25 free fermions in a polyomino of 14 squares

· · · · A ·
· B C D E ·
· F G H · ·
I J K L M N

A to N are unit squares. Spinless fermions fill the lowest 25 levels λₙ of the continuum −∇² in their union, which has hard walls. Bound each level and the total energy. Which particle numbers close a shell?

Bounds, including those on the gaps between levels, are rounded outwards (lower ones down, upper ones up). Gaps and percentages come from the printed bounds.

With area 14, the Li–Yau bound on the sum is 2π×25²/14 ≥ 280.4. Cutting the region into rectangles, and freeing each side that isn't entirely wall, lowers every level. A rectangle's levels are π² times the sum of (half-waves/length)² along x and y:

piece | size | hard on | levels/π²
AE | 1×2 | right, bottom, top | (1/2)² + (1/2)² = 1/2; (1/2)² + 1 = 5/4; (1/2)² + (3/2)² = 5/2; (3/2)² + (1/2)² = 5/2; too high: (3/2)² + 1 = 13/4
BCDFGHJKL | 3×3 | bottom, top | 0 + (1/3)² = 1/9; (1/3)² + (1/3)² = 2/9; 0 + (2/3)² = 4/9; (1/3)² + (2/3)² = 5/9; (2/3)² + (1/3)² = 5/9; (2/3)² + (2/3)² = 8/9; 0 + 1 = 1; (1/3)² + 1 = 10/9; 1 + (1/3)² = 10/9; (2/3)² + 1 = 13/9; 1 + (2/3)² = 13/9; 0 + (4/3)² = 16/9; (1/3)² + (4/3)² = 17/9; (4/3)² + (1/3)² = 17/9; 1 + 1 = 2; (2/3)² + (4/3)² = 20/9; (4/3)² + (2/3)² = 20/9; too high: 0 + (5/3)² = 25/9
I | 1×1 | left, bottom, top | (1/2)² + 1 = 5/4; too high: (3/2)² + 1 = 13/4
MN | 2×1 | right, bottom, top | (1/4)² + 1 = 17/16; (3/4)² + 1 = 25/16; (5/4)² + 1 = 41/16; too high: (1/4)² + 2² = 65/16

Hard partitions raise every level:

piece | size | levels/π²
AE | 1×2 | 1 + (1/2)² = 5/4; 1 + 1 = 2; 1 + (3/2)² = 13/4; too high: 2² + (1/2)² = 17/4
BCDFGHJKL | 3×3 | (1/3)² + (1/3)² = 2/9; (1/3)² + (2/3)² = 5/9; (2/3)² + (1/3)² = 5/9; (2/3)² + (2/3)² = 8/9; (1/3)² + 1 = 10/9; 1 + (1/3)² = 10/9; (2/3)² + 1 = 13/9; 1 + (2/3)² = 13/9; (1/3)² + (4/3)² = 17/9; (4/3)² + (1/3)² = 17/9; 1 + 1 = 2; (2/3)² + (4/3)² = 20/9; (4/3)² + (2/3)² = 20/9; 1 + (4/3)² = 25/9; (4/3)² + 1 = 25/9; (1/3)² + (5/3)² = 26/9; (5/3)² + (1/3)² = 26/9; (2/3)² + (5/3)² = 29/9; (5/3)² + (2/3)² = 29/9; too high: (4/3)² + (4/3)² = 32/9
I | 1×1 | 1 + 1 = 2; too high: 1 + 2² = 5
MN | 2×1 | (1/2)² + 1 = 5/4; 1 + 1 = 2; (3/2)² + 1 = 13/4; too high: (1/2)² + 2² = 17/4

Crouzeix–Raviart levels μₙ on triangles of diameter at most h give 1/λₙ ≤ 1/μₙ + (0.1893h)² (Liu). This proves λ₂₈ ≥ 34.1, which lets the Lehmann–Goerisch method turn 27 piecewise polynomial Ritz functions into lower bounds. Level by level, there are four lower bounds and two upper ones:

n | ≥ cut | ≥ enclosing 6×4 box | ≥ Liu | ≥ Lehmann | ≤ Ritz | ≤ partitioned
1 | 1.09 | 0.89 | 2.12 | 2.12789 | 2.12790 | 2.20
2 | 2.19 | 1.71 | 5.09 | 5.11977 | 5.11979 | 5.49
3 | 4.38 | 2.74 | 5.30 | 5.32089 | 5.32091 | 5.49
4 | 4.93 | 3.08 | 7.66 | 7.71998 | 7.72001 | 8.78
5 | 5.48 | 3.56 | 9.25 | 9.32581 | 9.32584 | 10.97
6 | 5.48 | 4.93 | 10.00 | 10.08636 | 10.08640 | 10.97
7 | 8.77 | 5.00 | 10.89 | 10.94844 | 10.94846 | 12.34
8 | 9.86 | 5.82 | 11.43 | 11.49831 | 11.49833 | 12.34
9 | 10.48 | 6.64 | 12.31 | 12.39285 | 12.39288 | 14.26
10 | 10.96 | 6.85 | 13.39 | 13.46695 | 13.46697 | 14.26
11 | 10.96 | 7.47 | 14.90 | 15.00309 | 15.00312 | 18.65
12 | 12.33 | 8.01 | 15.96 | 16.07481 | 16.07484 | 18.65
13 | 12.33 | 9.32 | 17.03 | 17.14683 | 17.14685 | 19.74
14 | 14.25 | 9.93 | 18.48 | 18.64274 | 18.64276 | 19.74
15 | 14.25 | 10.14 | 18.69 | 18.85349 | 18.85352 | 19.74
16 | 15.42 | 10.48 | 19.60 | 19.73920 | 19.73921 | 19.74
17 | 17.54 | 10.96 | 20.66 | 20.83827 | 20.83832 | 21.94
18 | 18.64 | 12.33 | 21.51 | 21.72130 | 21.72140 | 21.94
19 | 18.64 | 12.33 | 24.16 | 24.39202 | 24.39222 | 27.42
20 | 19.73 | 12.40 | 24.73 | 24.97195 | 24.97218 | 27.42
21 | 21.93 | 14.05 | 26.63 | 26.96913 | 26.96952 | 28.52
22 | 21.93 | 14.25 | 27.43 | 27.76510 | 27.76563 | 28.52
23 | 24.67 | 15.42 | 27.97 | 28.35956 | 28.35982 | 31.81
24 | 24.67 | 15.69 | 29.60 | 29.95602 | 29.95737 | 31.81
25 | 25.29 | 15.90 | 30.36 | 30.74434 | 30.74562 | 32.08

Below, bracketing sums the cut and partitioned columns, and the finer Liu row and the last row sum theirs. The other rows are separate runs. Rows with a polynomial degree use Lehmann–Goerisch and Ritz, on meshes that are plain or graded towards the re-entrant corners. Liu's totals are compared with the last upper bound.

method | size | total ≥ | total ≤ | gap/upper | time
bracketing | 4 and 4 pieces | 336 | 465 | 28% | –
Liu, h = 0.35 | 628 edges | 376.0 | – | 12% | 70 ms
Liu, h = 0.088 | 10576 edges | 425.1 | – | 0.95% | 1.9 s
degree 2 | 181 functions | no bound, as Ritz value 27 is 34.26 | 448.6 | – | 10 ms
degree 3 | 439 functions | 423.3 | 430.5 | 1.7% | 40 ms
degree 3, graded | 847 functions | 426.1 | 430.0 | 0.91% | 80 ms
degree 5, graded | 3611 functions | 429.1851 | 429.1899 | 0.0011% | 0.4 s

With λ₂₆ ≥ 30.96039, the lower bounds' mean spacing is 1.15. The widest proved gaps follow one particle (at least 2.99, or 2.6 spacings), 18 particles (at least 2.67, or 2.3 spacings) and three particles (at least 2.39, or 2.1 spacings). Even the narrowest, after two particles, is at least 0.20, so all 25 levels are simple.